Sharing out the kinetic energy in H₆⁵⁺ as a piece of the face-centred cubic lattice

Nuclei 1–6, each of charge 1, are fixed at (0,0,1), (0,1,2), (0,2,1), (1,0,0), (1,0,2) and (2,1,2), in units of 1/√2. An electron in ℝ³, at distances r₁, …, r₆ from them, has H = −½Δ − 1/r₁ − … − 1/r₆ in atomic units. How well do fragments of fewer than 6 nuclei bound its ground energy E from below?

Bounds are rounded outwards (lower ones down, upper ones up). Gaps, and the percentages of them closed, come from the printed bounds.

The point group C₃ makes the sites within {1,2,5} and {3,4,6} equivalent. The distances are
site | to 1 | to 2 | to 3 | to 4 | to 5 | to 6
1 | 0 | 1 | 1.41 | 1 | 1 | 1.73
3 | 1.41 | 1 | 0 | 1.73 | 1.73 | 1.73

If H is an average of Hamiltonians with charges on fewer sites, E is at least the average of their ground energies, since H's ground state is a trial state for each of these fragments. If each fragment's weight is shared among its images under C₃, it's enough to match the total charges 3 on {1,2,5} and 3 on {3,4,6}. Single atoms do best with charge 6 each and the weights 1/2 and 1/2, which gives E ≥ −18. For more sites, a search with linear programs picks weights, and charges in steps of 0.5. Beyond pairs it skips some sets of sites, favouring the most spread out. Pairs are certified in spheroidal coordinates, larger fragments by Birman–Schwinger.

With nearest-neighbour pairs:
−½Δ − 3/r₁ − 3/r₄ (sites 1 apart) ≥ −8.199, weight 1
Its images average to H, so E ≥ −8.199.

With all pairs:
−½Δ − 3/r₁ − 3/r₆ (sites 1.73 apart) ≥ −6.425, weight 1
Its images average to H, so E ≥ −6.425.

With triples:
−½Δ − 2/r₁ − 1.5/r₂ − 2/r₆ (sites 1, 1.73, 1.41 apart) ≥ −5.049, weight 2/7
−½Δ − 2/r₁ − 2/r₂ − 2.5/r₆ ≥ −6.308, weight 2/7
−½Δ − 2/r₁ − 2/r₃ − 2/r₆ (sites 1.41, 1.73, 1.73 apart) ≥ −5.074, weight 3/7
The charges add up: (2/7)(3.5) + (2/7)(4) + (3/7)(2) = 3 on {1,2,5}; (2/7)(2) + (2/7)(2.5) + (3/7)(4) = 3 on {3,4,6}. So E ≥ −(2/7)(5.049) − (2/7)(6.308) − (3/7)(5.074) ≥ −5.420.

With quadruples:
−½Δ − 1.5/r₁ − 1.5/r₂ − 1/r₄ − 1.5/r₆ (sites 1, 1, 1.73, 1.73, 1.41, 1.73 apart) ≥ −4.692, weight 1/2
−½Δ − 1.5/r₁ − 1.5/r₂ − 1.5/r₄ − 2/r₆ ≥ −5.599, weight 1/2
The charges add up: (1/2)(3) + (1/2)(3) = 3 on {1,2,5}; (1/2)(2.5) + (1/2)(3.5) = 3 on {3,4,6}. So E ≥ −(1/2)(4.692) − (1/2)(5.599) ≥ −5.146.

All 6 nuclei together, with 12 Sturmian shells each, give −4.9425 ≤ E ≤ −4.9393 in 2.6 s. Gaps are measured from −4.9393.
fragments | site sets tried | lower | gap/(−E) | previous gap closed | added time
atoms | 2 | −18 | 264% | – | –
nearest-neighbour pairs | 2 | −8.199 | 66% | 75% | 0.1 s
all pairs | 5 | −6.425 | 30% | 54% | 0.2 s
triples | 6 | −5.420 | 9.7% | 68% | 10 s
quadruples | 4 | −5.146 | 4.2% | 57% | 19 s

By weight, the chosen pairs are 1.73 apart, against 1.37 over all 15 pairs. Searching again without one pair and its equivalents takes −6.425 to −6.981 for {1,6}. The pair bound lets each fragment choose its own state, with these uncertified moments:
state | ⟨−½Δ⟩ | ⟨1/r⟩ at 1,2,5 | ⟨1/r⟩ at 3,4,6
{1,6}, charges 3, 3 | 4.00 | 1.74 | 1.74
all 6 | 1.4 | 1.26 | 0.858
On average they pay 4.00 of kinetic energy for 10.4 of attraction, where the real state pays 1.4 for 6.3.

The nuclei repel by at least 11.58, so the −8.199 from nearest-neighbour pairs, unlike the atoms' bound, puts this geometry above −0.5, the energy of hydrogen and 5 distant bare nuclei.